Choosing operators to bound an electron attachment energy: the out-of-plane π electrons of the singlet N#C[Si]F with its N–C bond stretched to 1.50 Å

The singlet CFNSi (SMILES N#C[Si]F), with its N–C bond stretched from 1.15 to 1.50 Å. We keep 4 electrons in 4 localized RHF/6-31G orbitals, and freeze the other 32. Filled in the mean field: 1 = p(F), 2 = π(N–C). Empty: 3 = p(Si), 4 = π*(N–C).

Let a_p and b_p remove an up and a down electron from orbital p, and E_pq = a_p†a_q + b_p†b_q. Then H = Σ h_pq E_pq + ½ Σ (pq|rs) (E_pq E_rs − δ_qr E_ps) is defined by these rounded integrals, with h_pq = h_qp and (pq|rs) = (qp|rs) = (rs|pq). Any others are set to zero. That can drop small repulsion integrals, apart from their mean field, which we add to h. With that and the rounding, this H is only a model of the active space. Energies are in millihartree.
h11 = −1860, h22 = −1198, h33 = −967, h44 = −943, h12 = −15, h13 = 116, h14 = −13, h23 = 13, h24 = 83, h34 = 37
(11|11) = 841, (11|22) = 177, (11|33) = 300, (11|44) = 156, (22|22) = 426, (22|33) = 230, (22|44) = 446, (33|33) = 361, (33|44) = 201, (44|44) = 554
(13|13) = 37, (23|23) = 27, (24|24) = 146, (34|34) = 11
(11|13) = −131, (11|14) = 17, (11|23) = 23, (11|24) = −31, (22|12) = −9, (22|13) = 10, (22|14) = −4, (22|23) = −57, (22|24) = −21, (22|34) = 16, (33|12) = 7, (33|13) = 12, (33|14) = 3, (33|23) = 32, (33|24) = −45, (33|34) = 8, (44|12) = −13, (44|13) = 8, (44|14) = −10, (44|23) = −68, (44|24) = 77, (44|34) = −4
(12|13) = 2, (12|23) = 5, (12|24) = −4, (13|14) = −3, (13|23) = 2, (13|24) = −2, (14|24) = −8, (14|34) = 2, (23|34) = −6, (24|34) = −35

Let E₁ be the lowest energy of this finite-basis H for 4 electrons with total spin 0 (sector 1), and E₂ that for 5 electrons with total spin 1/2 (sector 2), in the same orbitals. To bound E₂ − E₁ we need both energies from both sides. ⟨H⟩ is linear in the moments γ_pq = ⟨E_pq⟩ and Γ(pq|rs) = ⟨E_pq E_rs⟩ − δ_qr γ_ps, the spin-free one- and two-electron reduced density matrices (RDMs). As H is real, we can take the state to be real, with γ_pq = γ_qp and Γ(pq|rs) = Γ(rs|pq) = Γ(qp|sr). Minimizing ⟨H⟩ over all values of the moments that meet a chosen set of necessary conditions is a semidefinite program, and gives a lower bound (the variational 2-RDM method, or bootstrap).

Our operators are the excitations E_pq, the triplet excitations M_pq = √6 b_p†a_q, the singlet pairs S_pq = b_q a_p + b_p a_q, the triplet pairs T_pq = √6 a_q a_p, the hole pairs S† and T†, and c_p = √2 a_p and c†. The square roots only clear fractions. Averaging a state over all directions of its spin leaves γ and Γ unchanged, so we always do so, for trial states too. Then γ and Γ determine the averages of our operators' products. Normal ordering gives
⟨S_pq†S_rs⟩ = Γ(pr|qs) + Γ(ps|qr)
For holes, add 2δ_pq w_rs + 2δ_rs w_pq − δ_ps w_rq − δ_rq w_ps to each Γ(pq|rs), where w = δ − γ.

The N-representability conditions that we impose are:
- Sum rules, two for the number of electrons and one for the total spin: in sector 1, Σ γ_pp = 4, Σ_r Γ(pq|rr) = 3γ_pq and Σ_r Γ(pr|rq) = 0, and in sector 2, Σ γ_pp = 5, Σ_r Γ(pq|rr) = 4γ_pq and Σ Γ(pq|qp) = −4.
- Box bounds: 0 ≤ γ_pp ≤ 2, 0 ≤ Γ(pp|qq) ≤ 4, and any other γ is within ±1 and Γ within ±2.
- ⟨A†A⟩ ≥ 0 for each single operator A above.
- The square O†O has ⟨O†O⟩ ≥ 0 for every real combination O of the operators in a chosen basis, so that their moment matrix ⟨A†B⟩ is positive semidefinite. It has a block for each type of operator, and the constant 1 counts as type E. Complete blocks give the P (S, T), Q (S†, T†) and G (E, M) conditions.

This H is small enough to diagonalize, so we do that first. To make a trial state for each sector, we take the main kets of its exact lowest state, and optimize and round their amplitudes. Each trial state, which we don't normalize, gives an upper bound. In its kets, pq creates the singlet pair a_p†b_q† + a_q†b_p†, pp creates a_p†b_p†, and a lone p creates a_p†.
ψ₁ = 500|11 22⟩ − 139|11 44⟩ + 36|11 24⟩ − 18|11 23⟩ + 14|11 34⟩ − 14|22 33⟩ − 11|11 33⟩ − 9|12 44⟩ + 6|13 22⟩ + 4|33 44⟩ − 3|14 22⟩ − 2|13 44⟩ + 2|22 34⟩ + |23 44⟩
Its energy is U₁ ≈ −4183.582, and its correlation energy, counted from its first ket, is 43. The orbitals hold 2.00, 1.84, 0.01 and 0.15 electrons.

ψ₂ = 50|11 22 3⟩ − 29|11 22 4⟩ − 14|11 44 3⟩ − 10|11 44 2⟩ − 9|11 23 4⟩ + 4|11 33 2⟩ + 2|11 33 4⟩ + |11 24 3⟩ − |12 44 3⟩ + |13 22 4⟩ + |22 33 1⟩
Its energy is U₂ ≈ −4211.307, and its correlation energy, counted from the determinant of its most occupied natural orbitals, is 59. The orbitals hold 2.00, 1.82, 0.76 and 0.42 electrons. We also solve each sector with complete blocks beforehand, and use those bounds and the exact energies to decide when to stop.

Each sector's gap is its U minus its lower bound, a gain is a rise of that bound, and the window on E₂ − E₁ is the sum of the two gaps. We use one basis for both sectors. We start from 33 operators, and add 4 by a quick search in sector 1 that, after each solve, takes the candidate with the highest estimated gain per operator. That gives this basis:
Complete blocks: E, M
Block S: S22, S24, S33, S44
The bounds are then −4185.251 and −4216.36.

At each step we look for single operators or groups of up to three that would rule out either sector's minimizer, and shortlist them by cheap estimates that use the trial states. We try each candidate by solving both sectors again, and keep the one that narrows the window most per operator. Those that we show or work through are picked afterwards: the winner, the best for each sector alone, and a sample that favours the better ones. We give each with the lowest eigenvalue that its block would have at each sector's minimizer. It can gain only where that is negative. Choices are made before rounding, and ties or very near ties are broken arbitrarily. Gains, losses and computed bounds follow from the rounded gaps, so a very small gain or loss shows as zero. Moments, matrix entries, weights and other diagnostics are each rounded from unrounded values, so they can disagree in the last digits, or show as zero when small. Numbers are computed in floating point unless they are called proved. Proved bounds are rounded outwards, and their differences come from the printed numbers. By the minimizer we mean the optimal moments, taken near their analytic centre if they aren't unique.

The dual solution is a certificate: it writes ⟨H⟩ as the bound plus nonnegative terms, such as weighted squares. A term's slack is its value in ψ, so the slacks add up to the gap and show where the bound, or ψ, falls short. In a tight certificate, an operator's square can therefore have a large weight only if the operator nearly annihilates ψ. A certificate's split into squares isn't unique, so squares that we quote in different places can come from different splits.

Step 1. The gaps are 1.669 and 5.05. We try 12 candidates, and show 6.
The minimizer in sector 2 has Γ(13|13) = −0.09 (0.00 in ψ₂; coefficient 37 in ⟨H⟩, counting every term with this moment) and Γ(11|11) = 1.977 (1.997 in ψ₂). For A = S11† and B = S33†,
⟨A†A⟩ = 4 − 4γ11 + 2Γ(11|11) = 0
⟨A†B⟩ = 2Γ(13|13) = −0.18, ⟨B†B⟩ = 4 − 4γ33 + 2Γ(33|33) = 1.02
So O = A + 0.2B has ⟨O†O⟩ = −0.031, against 0.039 in ψ₂.
add | eigenvalue in sector 1 | in sector 2 | gain in sector 1 | in sector 2
S12 | −0.0062 | −0.00090 | 0.421 | 0.01
S13 | −0.0017 | −0.0030 | 0.046 | 0.05
S34 | −0.0022 | −0.016 | 0.076 | 0.22
S11†, S22†, S33† | −0.0069 | −0.031 | 0.389 | 1.08
S11†, S33† | −0.0061 | −0.031 | 0.359 | 1.07
T14, T24 | −0.0029 | 0.82 | 0.032 | 0.00
We keep S11† and S33†. The new certificate in sector 2 has S33† in the square of S11† + 0.03 S33†, with weight 160, and its cross terms with S33† supply 22 of the coefficient 37 of Γ(13|13) in ⟨H⟩.

Step 2. The gaps are 1.310 and 3.98. We try 20 candidates, and show 7.
Sector 1. Slack in each block or other part of the certificate, leaving out any that rounds to zero: E 0.59, M 0.41, S 0.21, S† 0.10.
Sector 1. Terms with most slack, taking at most one from each block: the square of E44 + 0.94 E22 − 0.39 E23 − 1.89 + … with weight 255 has 0.39; the square of M43 + 0.72 M23 + 0.52 M44 − 0.34 M33 + … with weight 16 has 0.22.
Sector 2. Terms with most slack: the square of E44 + 0.84 E24 + 0.54 E22 − 1.52 + … with weight 130 has 1.2; the square of M24 − 0.27 M42 + 0.24 M23 − 0.16 M33 + … with weight 16 has 0.8.
The minimizer in sector 1 has Γ(11|13) = 0.036 (0.024 in ψ₁; coefficient −262 in ⟨H⟩). For A = S13† and B = S11†,
⟨A†A⟩ = 2 − γ11 − γ33 + Γ(11|33) + Γ(13|31) = 0.0017
⟨A†B⟩ = −2γ13 + 2Γ(11|13) = 0.0056, ⟨B†B⟩ = 4 − 4γ11 + 2Γ(11|11) = 0.0060
So O = A − 0.7B has ⟨O†O⟩ = −0.0032, against 0.00068 in ψ₁.
add | eigenvalue 1 | eigenvalue 2 | gain 1 | gain 2
S12 | −0.0068 | −0.00085 | 0.485 | 0.01
S13 | −0.0012 | −0.0054 | 0.052 | 0.10
S14 | −0.0017 | −0.0042 | 0.239 | 0.07
S13† | −0.0026 | −0.0091 | 0.238 | 0.33
S23† | −0.0043 | −0.024 | 0.215 | 0.23
S24† | −0.000079 | −0.0020 | 0.002 | 0.01
T14, T24 | −0.0041 | 0.81 | 0.225 | 0.00
We keep S13†, which puts a singlet pair into p(F) and p(Si). To see why S13† and S33† go together, note that S13†|13 22 4⟩ = −S33†|11 22 4⟩. These kets have amplitudes 1 and −29 in ψ₂, so they cancel in S13† − 0.034 S33†. Its square averages to 0.000027 in ψ₂, against 0.0013 for S13† alone. The new certificate in sector 2 has S13† in the square of S13† − 0.54 S11† − 0.04 S33†, with weight 94, and its cross terms with S13† supply −205 of the coefficient −262 of Γ(11|13) in ⟨H⟩.

Step 3. The gaps are 1.072 and 3.65. We try 21 candidates, and show 9.
The minimizer in sector 1 has Γ(14|24) = 0.054 (0.033 in ψ₁; coefficient −16 in ⟨H⟩), Γ(44|44) = 0.1411 (0.1426 in ψ₁), Γ(11|22) = 3.68, Γ(12|21) = −1.84, Γ(12|22) = 0.002, Γ(22|22) = 1.827 and Γ(24|24) = −0.5072. For O = S44 + 0.28 S22 − 0.06 S12,
⟨O†O⟩ = 2Γ(44|44) + 0.1568Γ(22|22) + 0.0036[Γ(11|22) + Γ(12|21)] + 1.12Γ(24|24) − 0.24Γ(14|24) − 0.0672Γ(12|22) = 0.2822 + 0.2865 + 0.0066 − 0.5681 − 0.0130 − 0.0001 = −0.0059, against 0.0011 in ψ₁.
add | eigenvalue 1 | eigenvalue 2 | gain 1 | gain 2
S11, S23 | −0.0066 | −0.016 | 0.217 | 0.28
S12 | −0.0055 | −0.00082 | 0.420 | 0.01
S13 | −0.0014 | −0.0045 | 0.060 | 0.11
S14 | −0.0016 | −0.0036 | 0.194 | 0.08
S23 | −0.0018 | −0.016 | 0.034 | 0.26
S14† | −0.0013 | −0.0014 | 0.046 | 0.08
S24† | −0.00075 | −0.0017 | 0.003 | 0.05
S34† | −0.0027 | −0.010 | 0.143 | 0.16
S44† | −0.0012 | −0.00053 | 0.040 | 0.05
We keep S12, which takes a singlet pair from p(F) and π(N–C).

Step 4. The gaps are 0.652 and 3.64. We try 20 candidates, and show 7.
Sector 1. Slack by part: E 0.24, M 0.26, S 0.09, S† 0.06.
The minimizer in sector 2 has Γ(22|34) = −0.818 (−0.77 in ψ₂; coefficient 32 in ⟨H⟩), Γ(22|22) = 1.77, Γ(22|23) = 0.099, Γ(22|24) = 0.075, Γ(22|33) = 1.339, Γ(22|44) = 0.537, Γ(23|32) = −0.627, Γ(23|42) = 0.376 and Γ(24|42) = −0.259. For O = S24 + 0.6 S23 − 0.1 S22,
⟨O†O⟩ = [Γ(22|44) + Γ(24|42)] + 0.36[Γ(22|33) + Γ(23|32)] + 0.02Γ(22|22) + 1.2[Γ(22|34) + Γ(23|42)] − 0.4Γ(22|24) − 0.24Γ(22|23) = 0.2780 + 0.2563 + 0.0354 − 0.5304 − 0.0300 − 0.0238 = −0.0145, against 0.0071 in ψ₂.
add | eigenvalue 1 | eigenvalue 2 | gain 1 | gain 2
S11 | −0.0030 | −0.00028 | 0.084 | 0.00
S14 | −0.00085 | −0.0035 | 0.106 | 0.08
S23 | −0.00020 | −0.017 | 0.006 | 0.28
S22† | 0 | −0.00010 | 0.000 | 0.00
S23† | −0.00036 | −0.011 | 0.010 | 0.10
S23†, S34† | −0.00089 | −0.028 | 0.056 | 0.20
S34† | −0.00088 | −0.010 | 0.045 | 0.16
We keep S23, which takes a singlet pair from π(N–C) and p(Si). The operator S23 + 1.5 S24 takes an electron from the combination of orbitals φ3 + 1.5φ4 (where φ_p is orbital p), which holds only 0.17 electrons. So its square averages to only 0.059 in ψ₂, against 0.75 for S23 alone. The new certificate in sector 2 has S23 in the square of S24 + 0.71 S23 − 0.18 S44 + 0.13 S33 + …, with weight 19, and its cross terms with S23 supply 27 of the coefficient 32 of Γ(22|34) in ⟨H⟩.

Step 5. The gaps are 0.646 and 3.36. We try 18 candidates, and show 10.
The minimizer in sector 1 has Γ(12|44) = 0.023 (0.019 in ψ₁; coefficient −26 in ⟨H⟩) and Γ(22|44) = 0.0102 (0.0109 in ψ₁). For A = S24, B = S44 and C = S14,
⟨A†A⟩ = Γ(22|44) + Γ(24|42) = 0.01895
⟨A†B⟩ = 2Γ(24|44) = −0.0734, ⟨B†B⟩ = 2Γ(44|44) = 0.285
⟨A†C⟩ = Γ(12|44) + Γ(14|42) = 0.0101, ⟨B†C⟩ = 2Γ(14|44) = 0.006, ⟨C†C⟩ = Γ(11|44) + Γ(14|41) = 0.151
So O = A + 0.26B − 0.1C has ⟨O†O⟩ = −0.00077, against 0.00025 in ψ₁.
add | eigenvalue 1 | eigenvalue 2 | gain 1 | gain 2
S11 | −0.0034 | −0.00035 | 0.130 | 0.01
S13 | −0.00018 | −0.0056 | 0.003 | 0.14
S14 | −0.00082 | −0.0035 | 0.108 | 0.08
S12† | −0.000041 | −0.00051 | 0.001 | 0.02
S14† | −0.00084 | −0.0014 | 0.021 | 0.06
S22†, S34† | −0.00084 | −0.026 | 0.049 | 0.15
S23† | −0.00034 | −0.012 | 0.011 | 0.10
S23†, S34† | −0.00084 | −0.029 | 0.054 | 0.20
S34† | −0.00084 | −0.010 | 0.044 | 0.15
S44† | −0.00032 | −0.00053 | 0.004 | 0.04
We keep S34†, which puts a singlet pair into p(Si) and π*(N–C). The new certificate in sector 2 has S34† in the square of S13† − 0.71 S11† − 0.07 S33† + 0.03 S34†, with weight 115, and its cross terms with S34† supply −6.8 of the coefficient −26 of γ14 in ⟨H⟩.

Step 6. The gaps are 0.602 and 3.21. We try 17 candidates, and show 8.
The minimizer in sector 1 has Γ(23|23) = −0.066 (−0.040 in ψ₁; coefficient 27 in ⟨H⟩), Γ(13|13) = −0.071 (−0.055 in ψ₁; coefficient 37 in ⟨H⟩), Γ(11|11) = 1.99, Γ(12|12) = 0.01, Γ(22|22) = 1.83 and Γ(33|33) = 0.0037. For O = S33 + 0.04 S11 + 0.04 S22,
⟨O†O⟩ = 2Γ(33|33) + 0.0032Γ(11|11) + 0.0032Γ(22|22) + 0.16Γ(13|13) + 0.16Γ(23|23) + 0.0064Γ(12|12) = 0.0074 + 0.0064 + 0.0059 − 0.0114 − 0.0106 + 0.0001 = −0.0022, against 0.0019 in ψ₁.
add | eigenvalue 1 | eigenvalue 2 | gain 1 | gain 2
S11 | −0.0038 | −0.00025 | 0.145 | 0.01
S13 | −0.00041 | −0.0058 | 0.006 | 0.17
S14 | −0.00081 | −0.0032 | 0.093 | 0.09
S14† | −0.00090 | −0.00019 | 0.018 | 0.00
S22† | −0.00027 | −0.000044 | 0.005 | 0.00
S22†, S23†, S44† | −0.0028 | −0.017 | 0.017 | 0.12
S24† | −0.0084 | −0.010 | 0.014 | 0.07
T13†, T23† | −0.0012 | −0.0019 | 0.034 | 0.11
We keep S14, which takes a singlet pair from p(F) and π*(N–C).

With 7 operators added, the gaps are 0.509 and 3.12. We stop here, because little is left to gain in this way. Complete blocks would leave 0.149 and 2.685. This is what each of the earlier choices is now worth:
operators | loss in sector 1 if removed | in sector 2
S11†, S33† | 0.577 | 1.78
S13† | 0.126 | 0.57
S12 | 0.227 | 0.02
S23 | 0.007 | 0.28
S34† | 0.029 | 0.16

The sum-of-squares certificate for the conditions that we chose, rounded to rational numbers and verified in exact arithmetic, proves E₁ ≥ −4184.091. These are some of its main squares:
weight | operator | slack
171 | S24 + 0.22 S44 − 0.07 S14 − 0.06 S23 + … | 0.02
119 | S44 + 0.28 S22 + 0.11 S33 − 0.07 S23 + … | 0.01
116 | E44 + 0.94 E22 + 0.57 E43 − 1.88 + … | 0.18
97 | M44 + 0.62 M22 + 0.57 M33 − 0.26 M24 + … | 0.03
Note that S44|11 44⟩ = S22|11 22⟩. These kets have amplitudes −139 and 500 in ψ₁, so they cancel in S44 + 0.28 S22. Its square averages to 0.0024 in ψ₁, against 0.29 for S44 alone.
The sum E22 + E44 counts the electrons in π(N–C) and π*(N–C) together, and that number fluctuates much less than its parts: its variance is 0.0062 in ψ₁, against 0.27 for E44 alone.
The sum M22 + M33 + M44 is √6 times the spin-lowering operator of π(N–C), p(Si) and π*(N–C) together, whose spins largely cancel: its square averages to 0.0029 in ψ₁, against 0.033 for M44 alone.

The sum-of-squares certificate for the conditions that we chose, rounded to rational numbers and verified in exact arithmetic, proves E₂ ≥ −4214.44. These are some of its main squares:
weight | operator | slack
200 | E44 + 0.69 E22 + 0.51 E24 − 1.74 + … | 0.83
108 | E24 + 0.32 E23 + 0.29 E42 − 0.27 E22 + … | 0.33
26 | M24 − 0.42 M11 + 0.33 M23 − 0.25 M42 + … | 1.02
23 | S24 + 0.62 S23 − 0.08 S22 + … | 0.09
Note that E24|11 44 3⟩ = E42|11 22 3⟩. These kets have amplitudes −14 and 50 in ψ₂, so they cancel in E24 + 0.28 E42. Its square averages to 0.079 in ψ₂, against 0.16 for E24 alone.

With the trial states, we have proved −4184.10 ≤ E₁ ≤ −4183.58 and −4214.44 ≤ E₂ ≤ −4211.30, and so −30.86 ≤ E₂ − E₁ ≤ −27.20. In particular, sector 2 is the lower. This holds for this rounded H, and is not a bound for the real molecule. Our earlier diagonalization gave E₂ − E₁ ≈ −28.04.